Kerr modes with pair hopping on a triangle

The a are boson annihilation operators, with no limit on the numbers n = a†a. Enclose the lowest eigenvalue E₀ of
  (a) H = 6a₁†a₁ + 6a₂†a₂ + 6a₃†a₃ + 5a₁†²a₁² + 5a₂†²a₂² + 5a₃†²a₃² − (6a₁ + 6a₂ + 6a₃ + a₂†²a₁² + a₃†²a₁² + a₃†²a₂² + h.c.)
  (b) H = −2a₁†a₁ − 2a₂†a₂ − 2a₃†a₃ + 3a₁†²a₁² + 3a₂†²a₂² + 3a₃†²a₃² − (6a₁ + 6a₂ + 6a₃ + a₂†²a₁² + a₃†²a₁² + a₃†²a₂² + h.c.)
  (c) H = a₁†a₁ + a₂†a₂ + a₃†a₃ + 5a₁†²a₁² + 5a₂†²a₂² + 5a₃†²a₃² − (8a₁ + 8a₂ + 8a₃ + a₂†²a₁² + a₃†²a₁² + a₃†²a₂² + h.c.)
  (d) H = 4a₁†a₁ + 4a₂†a₂ + 4a₃†a₃ + 7a₁†²a₁² + 7a₂†²a₂² + 7a₃†²a₃² − (3a₁ + 3a₂ + 3a₃ + 2a₂†²a₁² + 2a₃†²a₁² + 2a₃†²a₂² + h.c.)

(a) With |A|² = A†A, put each term that changes the n's into a square:
  |a₁² − a₂²|² = a₁†²a₁² + a₂†²a₂² − (a₂†²a₁² + h.c.)
  |a₁² − a₃²|² = a₁†²a₁² + a₃†²a₃² − (a₃†²a₁² + h.c.)
  |a₂² − a₃²|² = a₂†²a₂² + a₃†²a₃² − (a₃†²a₂² + h.c.)
  6|−1 + a₁|² = 6 + 6a₁†a₁ − (6a₁ + h.c.)
  6|−1 + a₂|² = 6 + 6a₂†a₂ − (6a₂ + h.c.)
  6|−1 + a₃|² = 6 + 6a₃†a₃ − (6a₃ + h.c.)
Since a†²a² = n(n − 1), what is left is −18 and a function of each whole number n:
  3n₁(n₁ − 1) ≥ 0, at n₁ = 0
  3n₂(n₂ − 1) ≥ 0, at n₂ = 0
  3n₃(n₃ − 1) ≥ 0, at n₃ = 0
The squares are nonnegative, so adding all this gives E₀ ≥ −18.

For an upper bound, take coherent states with α = (0.6, 0.6, 0.6), which replace each a and a† by its α. Then ⟨H⟩ = 6·0.36 + 6·0.36 + 6·0.36 + 5·0.1296 + 5·0.1296 + 5·0.1296 − 12·0.6 − 12·0.6 − 12·0.6 − 2·0.1296 − 2·0.1296 − 2·0.1296 = −13.9536.

Hence −18 ≤ E₀ ≤ −13.9536, a gap of 29% of the trial energy's depth below the vacuum (at 0). Numerically (uncertified) E₀ ≈ −14.6776, so the lower bound has 82% of the slack.

(b) Take
  |a₁² − a₂²|² = a₁†²a₁² + a₂†²a₂² − (a₂†²a₁² + h.c.)
  |a₁² − a₃²|² = a₁†²a₁² + a₃†²a₃² − (a₃†²a₁² + h.c.)
  |a₂² − a₃²|² = a₂†²a₂² + a₃†²a₃² − (a₃†²a₂² + h.c.)
  (2/5)|−5 + 3a₁|² = 10 + (18/5)a₁†a₁ − (6a₁ + h.c.)
  (2/5)|−5 + 3a₂|² = 10 + (18/5)a₂†a₂ − (6a₂ + h.c.)
  (2/5)|−5 + 3a₃|² = 10 + (18/5)a₃†a₃ − (6a₃ + h.c.)
What is left is −30 and
  n₁(n₁ − 1) − (28/5)n₁ ≥ −54/5, at n₁ = 3
  n₂(n₂ − 1) − (28/5)n₂ ≥ −54/5, at n₂ = 3
  n₃(n₃ − 1) − (28/5)n₃ ≥ −54/5, at n₃ = 3
So E₀ ≥ −312/5 = −62.4.

For an upper bound, take coherent states with α = (1.6, 1.6, 1.6). Then ⟨H⟩ = −2·2.56 − 2·2.56 − 2·2.56 + 3·6.5536 + 3·6.5536 + 3·6.5536 − 12·1.6 − 12·1.6 − 12·1.6 − 2·6.5536 − 2·6.5536 − 2·6.5536 = −53.2992.

Hence −62.4 ≤ E₀ ≤ −53.2992, a gap of 17% of the trial energy's depth below the vacuum (at 0). Numerically E₀ ≈ −54.9424, so the lower bound has 82% of the slack.

(c) Take
  |a₁² − a₂²|² = a₁†²a₁² + a₂†²a₂² − (a₂†²a₁² + h.c.)
  |a₁² − a₃²|² = a₁†²a₁² + a₃†²a₃² − (a₃†²a₁² + h.c.)
  |a₂² − a₃²|² = a₂†²a₂² + a₃†²a₃² − (a₃†²a₂² + h.c.)
  (2/5)|−5 + 4a₁|² = 10 + (32/5)a₁†a₁ − (8a₁ + h.c.)
  (2/5)|−5 + 4a₂|² = 10 + (32/5)a₂†a₂ − (8a₂ + h.c.)
  (2/5)|−5 + 4a₃|² = 10 + (32/5)a₃†a₃ − (8a₃ + h.c.)
What is left is −30 and
  3n₁(n₁ − 1) − (27/5)n₁ ≥ −27/5, at n₁ = 1
  3n₂(n₂ − 1) − (27/5)n₂ ≥ −27/5, at n₂ = 1
  3n₃(n₃ − 1) − (27/5)n₃ ≥ −27/5, at n₃ = 1
So E₀ ≥ −231/5 = −46.2.

For an upper bound, take coherent states with α = (1, 1, 1). Then ⟨H⟩ = 1 + 1 + 1 + 5 + 5 + 5 − 16 − 16 − 16 − 2 − 2 − 2 = −36.

Hence −46.2 ≤ E₀ ≤ −36, a gap of 28% of the trial energy's depth below the vacuum (at 0). Numerically E₀ ≈ −38.1261, so the lower bound has 79% of the slack.

(d) Take
  2|a₁² − a₂²|² = 2a₁†²a₁² + 2a₂†²a₂² − (2a₂†²a₁² + h.c.)
  2|a₁² − a₃²|² = 2a₁†²a₁² + 2a₃†²a₃² − (2a₃†²a₁² + h.c.)
  2|a₂² − a₃²|² = 2a₂†²a₂² + 2a₃†²a₃² − (2a₃†²a₂² + h.c.)
  (1/4)|−3 + 4a₁|² = 9/4 + 4a₁†a₁ − (3a₁ + h.c.)
  (1/4)|−3 + 4a₂|² = 9/4 + 4a₂†a₂ − (3a₂ + h.c.)
  (1/4)|−3 + 4a₃|² = 9/4 + 4a₃†a₃ − (3a₃ + h.c.)
What is left is −27/4 and
  3n₁(n₁ − 1) ≥ 0, at n₁ = 0
  3n₂(n₂ − 1) ≥ 0, at n₂ = 0
  3n₃(n₃ − 1) ≥ 0, at n₃ = 0
So E₀ ≥ −27/4 = −6.75.

For an upper bound, take coherent states with α = (0.5, 0.5, 0.5). Then ⟨H⟩ = 4·0.25 + 4·0.25 + 4·0.25 + 7·0.0625 + 7·0.0625 + 7·0.0625 − 6·0.5 − 6·0.5 − 6·0.5 − 4·0.0625 − 4·0.0625 − 4·0.0625 = −5.4375.

Hence −6.75 ≤ E₀ ≤ −5.4375, a gap of 24% of the trial energy's depth below the vacuum (at 0). Numerically E₀ ≈ −5.7029, so the lower bound has 80% of the slack.